Three-index conditions on a few orbitals: HPOH⁺ with its H1–O–P–H2 dihedral at 120°, (6e, 6o)

The model geometry is planar Cs, with these bond lengths in Å: P–O 1.57; O–H1 0.98; P–H2 1.44. Angles: H1–O–P 118°, H2–P–O 95°. Dihedral: H1–O–P–H2 180°. From there the two halves turn rigidly about P–O, until the dihedral H1–O–P–H2 is 120°. H is the Coulomb Hamiltonian of 6 electrons in the 6 natural orbitals of a singlet CASSCF/cc-pVDZ solution, with 9 inner orbitals kept full. This finite model is defined by its integrals in double precision, and its lower bounds say nothing about the continuum.

Orbitals (main atomic weights; outer means beyond the valence shells):
1: σ(O–H1); O 2p 68%, H1 1s 23%
2: σ(P–O); O 2p 70%, P 3p 22%
3: π(P–O); O 2p 83%, P 3p 14%
4: partly outer O p
5: σ*(P–O); P 3p 43%, O 2p 13%, non-valence 32%
6: σ*(O–H1); H1 1s 54%, O 2p 19%, non-valence 19%

The determinant Φ with occupations |222000⟩ lies at −416.4300 hartree. E is H's lowest singlet eigenvalue, in millihartree (mEh) from there, and −E will be called the correlation energy. On which orbitals must T1 and T2′ be imposed to mend the DQG lower bound?

Energy bounds are rounded outwards (lower ones down, upper ones up). The gaps and percentages that follow come from the printed numbers.

⟨H⟩ is linear in the one- and two-electron density matrices (the moments), so its minimum under conditions that every state obeys is a lower bound, here certified in interval arithmetic. The minimizing moments are called the optimum. With annihilators a, occupations n = a†a and their total N, ⟨B†B⟩ ≥ 0 for any linear combination B of monomials aa (D), a†a† (Q) or a†a (G). For aaa (T1) or a†aa (T2), the three-electron terms cancel in ⟨B†B + BB†⟩ ≥ 0. T2′ is ⟨B†B + CC†⟩ ≥ 0, where C is of type a†aa and B adds single annihilators to it. The moments are spin-invariant, and obey the sum rules ⟨X(N − 6)⟩ = ⟨XS_z⟩ = 0 for X = 1 or a†a.

Full CI (175 singlet functions) gives a state Ψ with the leading weights |222000⟩ 0.962, |211110⟩ 0.0086, |220200⟩ 0.0078, |121101⟩ 0.0052, |022002⟩ 0.0052, |202020⟩ 0.0048 and occupations 1.979, 1.976, 1.968, 0.031, 0.024, 0.021. Ψ proves E ≤ −98.035 and is numerically exact, so a lower bound's gap to that is its own slack. DQG gives E ≥ −101.27 in 0.2 s, a gap of 3.235 mEh, or 3.3% of the correlation energy.

Restricted to k orbitals, T1 and T2′ are matrices with one row for each operator, or k(2k² − k + 1) spin-adapted rows. The DQG optimum, with (uncertified) occupations 1.977, 1.975, 1.966, 0.034, 0.025, 0.023, violates them by over 10⁻⁵ on 1 of the 15 pairs, 12 of the 20 triples and 15 of the 15 quadruples of orbitals. An eigenvalue is the least value of a condition's mean square over B with coefficients of norm 1. Each line below adds the conditions on one of the most violated sets to DQG, or on all sets of a size at once, as separate matrices.
orbitals | rows | lowest eigenvalue | E ≥ | DQG gap closed
{3,4} | 14 | −0.00010 | −101.27 | 0%
{2,3,4} | 48 | −0.00084 | −101.22 | 1.5%
{1,5,6} | 48 | −0.00070 | −101.14 | 4.0%
{1,4,6} | 48 | −0.00065 | −101.24 | 0.9%
{1,3,4,6} | 116 | −0.0030 | −100.82 | 14%
{1,2,5,6} | 116 | −0.0022 | −100.61 | 20%
{2,3,4,5} | 116 | −0.0015 | −101.14 | 4.0%
{1,4,5,6} | 116 | −0.0011 | −100.98 | 9.0%
all pairs | 210 | – | −101.27 | 0%
all triples | 960 | – | −101.05 | 6.8%
all quadruples | 1740 | – | −100.12 | 36%

Now grow the best of those quadruples, 1 [σ(O–H1)], 2 [σ(P–O)], 5 [σ*(P–O)] and 6 [σ*(O–H1)], by adding each time the orbital that exposes the lowest eigenvalue. The DQG optimum violates T1 on the set. Take B₁ = a₅↑a₁↓a₁↑ and B₂ = a₆↑a₂↑a₁↓ (braces are anticommutators).
rounded mean of | Ψ | DQG
{B₁†, B₁} = n₁↑n₁↓n₅↑ + (1−n₁↑)(1−n₁↓)(1−n₅↑) = 1 − n₁↑ − n₁↓ − n₅↑ + n₁↑n₁↓ + n₁↑n₅↑ + n₁↓n₅↑ | 0.0150 | 0.0157
{B₂†, B₂} = n₁↓n₂↑n₆↑ + (1−n₁↓)(1−n₂↑)(1−n₆↑) | 0.0052 | 0.0040
{B₁†, B₂} = −[n₁↓ + (1−n₁↓)]a†₁↑a†₅↑a₆↑a₂↑ = −a†₁↑a†₅↑a₆↑a₂↑ | 0.0084 | 0.0087
In the last column the cross term's size exceeds the Cauchy–Schwarz limit √(0.0157×0.0040) = 0.0079. For B = B₁ − 2B₂, ⟨B†B + BB†⟩ = 0.0157 + 4×0.0040 − 4×0.0087 = −0.0031, against 0.0022 in Ψ.
The DQG optimum violates T2′ on the set. Take B₁ = a†₁↓a₂↑a₁↑ and B₂ = a†₅↓a₆↑a₁↑.
rounded mean of | Ψ | DQG
{B₁†, B₁} = n₁↑(1−n₁↓)n₂↑ + (1−n₁↑)n₁↓(1−n₂↑) = n₁↓ − n₁↑n₁↓ + n₁↑n₂↑ − n₁↓n₂↑ | 0.0040 | 0.0035
{B₂†, B₂} = n₁↑(1−n₅↓)n₆↑ + (1−n₁↑)n₅↓(1−n₆↑) | 0.0006 | −0.0001
{B₁†, B₂} = [n₁↑ + (1−n₁↑)]a†₂↑a†₅↓a₆↑a₁↓ = a†₂↑a†₅↓a₆↑a₁↓ | 0.0005 | 0.0014
The last column's −0.0001 for B₂ is already impossible, and the cross term makes it worse. For B = B₁ − 2B₂, ⟨B†B + BB†⟩ = 0.0035 − 4×0.0001 − 4×0.0014 = −0.0025, against 0.0044 in Ψ. With 116 rows on {1,2,5,6} (0.4 s), E ≥ −100.61: 20% of the DQG gap is closed.

Adding orbital 3 or 4 would expose an eigenvalue of −0.0016 or −0.0014, so 3 [π(P–O)] is next. The previous optimum violates T1 on the enlarged set. For B = a₆↑a₃↓a₁↑, {B†, B} = n₁↑n₃↓n₆↑ + (1−n₁↑)(1−n₃↓)(1−n₆↑) = 1 − n₁↑ − n₃↓ − n₆↑ + n₁↑n₃↓ + n₁↑n₆↑ + n₃↓n₆↑ has the mean 0.0007 in Ψ, but −0.0006 in that optimum.
The previous optimum violates T2′ on the enlarged set. For B = a†₃↓a₅↑a₂↑, {B†, B} = n₂↑(1−n₃↓)n₅↑ + (1−n₂↑)n₃↓(1−n₅↑) = n₃↓ − n₂↑n₃↓ + n₂↑n₅↑ − n₃↓n₅↑ has the mean 0.0006 in Ψ, but −0.0003 in that optimum. With 230 rows on {1,2,3,5,6} (0.7 s), E ≥ −100.21: 33% of the DQG gap is closed.

Orbital 4 [partly outer O p] comes last. The previous optimum violates T1 on the enlarged set. Take B₁ = a₆↓a₆↑a₃↑, B₂ = a₆↓a₄↑a₁↑ and B₃ = a₄↓a₄↑a₃↑.
rounded mean of | Ψ | optimum
{B₁†, B₁} = n₃↑n₆↑n₆↓ + (1−n₃↑)(1−n₆↑)(1−n₆↓) = 1 − n₃↑ − n₆↑ − n₆↓ + n₃↑n₆↑ + n₃↑n₆↓ + n₆↑n₆↓ | 0.01805 | 0.01816
{B₂†, B₂} = n₁↑n₄↑n₆↓ + (1−n₁↑)(1−n₄↑)(1−n₆↓) | 0.00553 | 0.00533
{B₃†, B₃} = n₃↑n₄↑n₄↓ + (1−n₃↑)(1−n₄↑)(1−n₄↓) | 0.00049 | 0.00029
{B₁†, B₂} = [n₆↓ + (1−n₆↓)]a†₃↑a†₆↑a₄↑a₁↑ = a†₃↑a†₆↑a₄↑a₁↑ | 0.00948 | 0.01001
{B₁†, B₃} = [n₃↑ + (1−n₃↑)]a†₆↑a†₆↓a₄↓a₄↑ = a†₆↑a†₆↓a₄↓a₄↑ | 0.00151 | 0.00173
{B₂†, B₃} = [n₄↑ + (1−n₄↑)]a†₁↑a†₆↓a₄↓a₃↑ = a†₁↑a†₆↓a₄↓a₃↑ | 0.00072 | 0.00154
For B = B₁ − 2B₂ + 2B₃, the last column gives ⟨B†B + BB†⟩ = 0.01816 + 4×0.00533 + 4×0.00029 − 4×0.01001 + 4×0.00173 − 8×0.00154 = −0.00480, against 0.00449 in Ψ.
The previous optimum violates T2′ on the enlarged set. Take B₁ = a†₆↓a₄↑a₁↑, B₂ = a†₆↓a₆↑a₃↑ and B₃ = a†₄↓a₆↑a₁↑.
rounded mean of | Ψ | optimum
{B₁†, B₁} = n₁↑n₄↑(1−n₆↓) + (1−n₁↑)(1−n₄↑)n₆↓ = n₆↓ + n₁↑n₄↑ − n₁↑n₆↓ − n₄↑n₆↓ | 0.01806 | 0.01840
{B₂†, B₂} = n₃↑n₆↑(1−n₆↓) + (1−n₃↑)(1−n₆↑)n₆↓ | 0.00556 | 0.00536
{B₃†, B₃} = n₁↑(1−n₄↓)n₆↑ + (1−n₁↑)n₄↓(1−n₆↑) | 0.00052 | 0.00049
{B₁†, B₂} = [(1−n₆↓) + n₆↓]a†₁↑a†₄↑a₆↑a₃↑ = a†₁↑a†₄↑a₆↑a₃↑ | 0.00948 | 0.01001
{B₁†, B₃} = −[n₁↑ + (1−n₁↑)]a†₄↑a†₄↓a₆↓a₆↑ = −a†₄↑a†₄↓a₆↓a₆↑ | −0.00151 | −0.00173
{B₂†, B₃} = −[n₆↑ + (1−n₆↑)]a†₃↑a†₄↓a₆↓a₁↑ = −a†₃↑a†₄↓a₆↓a₁↑ | −0.00072 | −0.00154
For B = B₁ − 2B₂ − 2B₃, the last column gives ⟨B†B + BB†⟩ = 0.01840 + 4×0.00536 + 4×0.00049 − 4×0.01001 + 4×0.00173 − 8×0.00154 = −0.00364, against 0.00474 in Ψ. With 402 rows on {1,2,3,4,5,6} (3.1 s), E ≥ −98.335: 91% of the DQG gap is closed, and 0.300 mEh (0.31% of the correlation energy) is left.

Leaving one orbital out loses part of the full gain, from DQG to T1 and T2′ on all orbitals:
orbital | occupation in Ψ | E ≥ | share of the full gain lost
1 [σ(O–H1)] | 1.979 | −100.74 | 82%
2 [σ(P–O)] | 1.976 | −100.34 | 68%
3 [π(P–O)] | 1.968 | −100.27 | 66%
4 [partly outer O p] | 0.031 | −100.21 | 64%
5 [σ*(P–O)] | 0.024 | −100.39 | 70%
6 [σ*(O–H1)] | 0.021 | −100.72 | 81%